A Delsarte–Yudin test of the axes through an eigenspace embedding of the local McLaughlin graph as a ground state of −ln r on ℝP²⁰

N = 162 undirected axes in ℝ²¹ act as classical particles. Two at an angle θ have the distance r = sin θ. The energy E sums −ln r over all 13041 pairs, and E₀ is its minimum. The candidate is the axes through the vertices of the local McLaughlin graph, which is distance-regular with intersection array {56, 45; 1, 24}, projected on the eigenspace −16 of its adjacency matrix and normalized.

Bounds are rounded outwards (lower ones down, upper ones up). Unlike other decimals, differences from a bound (also as percentages) use its printed value.

A vertex has 56, 105 others at graph distances 1, 2. The eigenvalue equation for the inner products t_i at distance i reads 56t₁ = −16, 1 + 10t₁ + 45t₂ = −16t₁, so they are −2/7, 1/7. Their squares sum to 54/7 over all vertices, which confirms the dimension 162/(54/7) = 21. For axes these inner products are squared.

With t = cos²θ, a pair has f(t) = −½ ln(1 − t). The zonal polynomials of ℝP²⁰ are P₁ = (21t − 1)/20, P₂ = (575t² − 138t + 3)/440, P₃ = (1305t³ − 675t² + 75t − 1)/704, … Decimals are calculated from unrounded values, and then rounded.
t | partners n | f | P₁ | P₂ | P₃
1/49 | 105 | 0.0103096 | −1/35 | 127/132055 | 479/1294139
4/49 | 56 | 0.0425789 | 1/28 | −2129/211288 | 0.0018952
So E/N = ½ Σ n f = 1.7335. The candidate's structure factors S_k = 1 + Σ n P_k are S₁ = 0, S₂ = 2025/3773, S₃ = 1.1450, so it's a 1-design. Any configuration's S_k are sums of squares, and for h = Σ c_k P_k,
2E/N = 162c₀ − h(1) + Σ n (f − h) + Σ_(k≥1) c_k S_k.
A bound needs h ≤ f and c₁, c₂, … ≥ 0.

Interpolating f at its own 1/49, 1/49, 4/49, 4/49 gives Newton coefficients 0.0103096, 0.510417, 0.271916, 0.195263, and h = 0.0255945 + 0.545323 P₁ + 0.267064 P₂ + 0.105337 P₃. It proves E₀/N ≥ 1.6014, and misses the candidate by (c₂S₂ + c₃S₃)/2 ≈ 0.132.

With S₁ = 0 the 161 partners have the mean t = 47/1127, so Jensen's inequality suggests a tangent nearby. At t = 1/24, f = 0.0212798 and f′ = 0.521739, so the tangent is h = 0.0243854 + 0.496894 P₁. The slack f − h = (t − 1/24)² f⁽²⁾(ξ)/2 is nonnegative, like every derivative of f. Hence E₀/N ≥ (162c₀ − h(1))/2 ≈ (162 × 0.0243854 − 0.52128)/2, and
1.7145 ≤ E₀/N ≤ 1.7335.

These bounds differ by 0.0190, which is 5.8% of the 0.329 saved over random positions. Of the slack, 33.7% comes from t = 1/49 and 66.3% from t = 4/49. The candidate is not a ground state: numerical descent reaches a verified E/N ≤ 1.7275, which is below the candidate's E/N by 0.00600, or 32% of the gap. So 1.7145 ≤ E₀/N ≤ 1.7275.